Sturmian bounds for Li₂H₄⁹⁺ as a piece of the face-centred cubic lattice

Nuclei 1–6, of charges 1, 3, 1, 1, 3, 1, are fixed at (0,0,1), (1,0,0), (1,1,1), (1,2,0), (2,0,1) and (3,1,1), in units of 0.6/√2. An electron in ℝ³, at distances r₁, …, r₆ from them, has H = −½Δ − 1/r₁ − 3/r₂ − 1/r₃ − 1/r₄ − 3/r₅ − 1/r₆ in atomic units. We enclose its ground energy E.

Bounds are rounded outwards (lower ones down, upper ones up), and the ratios Mv/v up for E's lower bound and down for its upper one. Gaps and percentages of −E come from the printed bounds.

The point group is C₁, and no two sites are equivalent. The table gives the distances Rᵢⱼ, the potential of the other charges Zⱼ, and ⟨H⟩ (rounded up) in each nucleus's own 1s orbital. Distances, overlaps and matrices are shown rounded, but used unrounded.
site | to 1 | to 2 | to 3 | to 4 | to 5 | to 6 | Σ Zⱼ/Rᵢⱼ | 1s energy
1 | 0 | 0.6 | 0.6 | 1.04 | 0.849 | 1.34 | 11.9 | −7.63
2 | 0.6 | 0 | 0.6 | 0.849 | 0.6 | 1.04 | 10.5 | −14.3
3 | 0.6 | 0.6 | 0 | 0.6 | 0.6 | 0.849 | 14.5 | −8.18
4 | 1.04 | 0.849 | 0.6 | 0 | 1.04 | 1.04 | 10.0 | −7.28
5 | 0.849 | 0.6 | 0.6 | 1.04 | 0 | 0.6 | 10.5 | −14.3
6 | 1.34 | 1.04 | 0.849 | 1.04 | 0.6 | 0 | 10.8 | −7.36
Site 2 gives E ≤ −14.3, and merging all 10 units of charge gives E ≥ −50.

In the inner product of −½Δ + k²/2, k/rᵢ = Σₙ Pᵢₙ/n, where Pᵢₙ projects on the n² Sturmians of shell n about site i (hydrogen orbitals, all with exponent k). So H ≥ −k²/2 exactly when K = Σ ZᵢPᵢₙ/n is at most k (Birman–Schwinger). Past shell N, replacing 1/n by 1/(N+1) raises K and gives a lower bound on E, while replacing it by 0 gives an upper bound. As Σₙ Pᵢₙ = 1, either leaves a finite matrix.

For N = 1, K ≤ 5 + ½Σ ZᵢPᵢ₁, and that sum's nonzero eigenvalues are those of Mᵢⱼ = S(Rᵢⱼ)Zⱼ, with the overlap S(R) = (1+kR)e^(−kR). For a positive v, the top one lies between the least and greatest (Mv)ᵢ/vᵢ (Collatz–Wielandt). At k = 6.8, S(0.6) = 0.086, S(0.849) = 0.021, S(1.04) = 0.0069 and S(1.34) = 0.0011. Here are M and a v:
M | 1 | 2 | 3 | 4 | 5 | 6 | v | Mv/v
1 | 1 | 0.258 | 0.086 | 0.007 | 0.063 | 0.001 | 1 | 1.415
2 | 0.086 | 3 | 0.086 | 0.021 | 0.258 | 0.007 | 1 | 3.458
3 | 0.086 | 0.258 | 1 | 0.086 | 0.258 | 0.021 | 1 | 1.709
4 | 0.007 | 0.063 | 0.086 | 1 | 0.021 | 0.007 | 1 | 1.184
5 | 0.021 | 0.258 | 0.086 | 0.007 | 3 | 0.086 | 1 | 3.458
6 | 0.001 | 0.021 | 0.021 | 0.007 | 0.258 | 1 | 1 | 1.308
So K ≤ 5 + 3.458/2 ≤ 6.8, and E ≥ −23.12.
For the upper bound, K ≥ Σ ZᵢPᵢ₁. At k = 4.1, S(0.6) = 0.296, S(0.849) = 0.138, S(1.04) = 0.074 and S(1.34) = 0.027. Here are M and a v:
M | 1 | 2 | 3 | 4 | 5 | 6 | v | Mv/v
1 | 1 | 0.887 | 0.296 | 0.074 | 0.414 | 0.027 | 4 | 4.250
2 | 0.296 | 3 | 0.296 | 0.138 | 0.887 | 0.074 | 9 | 4.139
3 | 0.296 | 0.887 | 1 | 0.296 | 0.887 | 0.138 | 5 | 4.452
4 | 0.074 | 0.414 | 0.296 | 1 | 0.223 | 0.074 | 2 | 4.754
5 | 0.138 | 0.887 | 0.296 | 0.074 | 3 | 0.296 | 8 | 4.380
6 | 0.027 | 0.223 | 0.138 | 0.074 | 0.887 | 1 | 3 | 4.348
So K reaches 4.139 ≥ 4.1, and E ≤ −8.405.

More shells, with k tuned, give these bounds in interval arithmetic.
N | functions | tail 10/(N+1) | lower | upper | gap/(−E) | time
1 | 6 | 5 | −22.2 | −8.8 | 83% | 30 ms
2 | 30 | 10/3 | −17.4 | −12.8 | 29% | 20 ms
3 | 84 | 5/2 | −16.5 | −15.0 | 9.3% | 20 ms
4 | 180 | 2 | −16.30 | −15.79 | 3.2% | 50 ms
6 | 546 | 10/7 | −16.20 | −16.04 | 0.99% | 0.2 s
8 | 1224 | 10/9 | −16.168 | −16.096 | 0.45% | 1.5 s
9 | 1710 | 1 | −16.161 | −16.107 | 0.34% | 3.0 s
From N = 6 to 9 the gap falls like N^−2.7. The upper bound passes site 2's −14.3 by N = 3. An uncertified Ritz calculation in 312 Gaussians gives −16.140.

A cut only misprices the weight beyond it. Here, uncertified, are the N = 9 trial state's weights ⟨Pᵢₙ⟩ in percent, the Gaussians' ⟨1/rᵢ⟩ = −∂E/∂Zᵢ, and the same derivative of the N = 2 lower bound.
site | n=1 | 2 | 3 | 4 | 5 | n>5 | ⟨1/rᵢ⟩ | at N=2
1 | 6.4 | 28.8 | 40.7 | 15.5 | 3.3 | 5.3 | 1.53 | 1.80
2 | 46.5 | 34.2 | 14.2 | 2.3 | 1.1 | 1.7 | 2.71 | 3.27
3 | 17.1 | 44.2 | 29.7 | 3.5 | 2.2 | 3.3 | 1.97 | 2.08
4 | 1.6 | 12.1 | 33.8 | 32.9 | 9.7 | 9.9 | 1.18 | 1.59
5 | 45.6 | 33.8 | 15.3 | 2.5 | 1.1 | 1.7 | 2.68 | 3.24
6 | 3.1 | 18.2 | 36.9 | 26.0 | 7.8 | 8.0 | 1.30 | 1.68
So ⟨−½Δ⟩ ≈ −16.14 + 1.53 + 3×2.71 + 1.97 + 1.18 + 3×2.68 + 1.30 ≈ 6.0. Cutting only some sites from 6 shells to 2 drops the lower bound from −16.20 to −16.46 for {4} (1.6% of −E), −16.41 for {6} (1.3%), −16.33 for {1} (0.81%), −16.32 for {2} (0.75%), −16.32 for {5} (0.75%) and −16.26 for {3} (0.37%).

Changing the charge of {6}, at N = 6:
charge | E
0.25 | [−15.24, −15.10]
0.5 | [−15.56, −15.41]
0.75 | [−15.88, −15.72]
1 | [−16.20, −16.04]
1.25 | [−16.53, −16.37]
1.5 | [−16.87, −16.70]
E is concave in it, with slope −⟨1/r₆⟩. So the chords from 1 to 0.25 and 1.5 prove 1.0 ≤ ⟨1/r₆⟩ ≤ 1.66.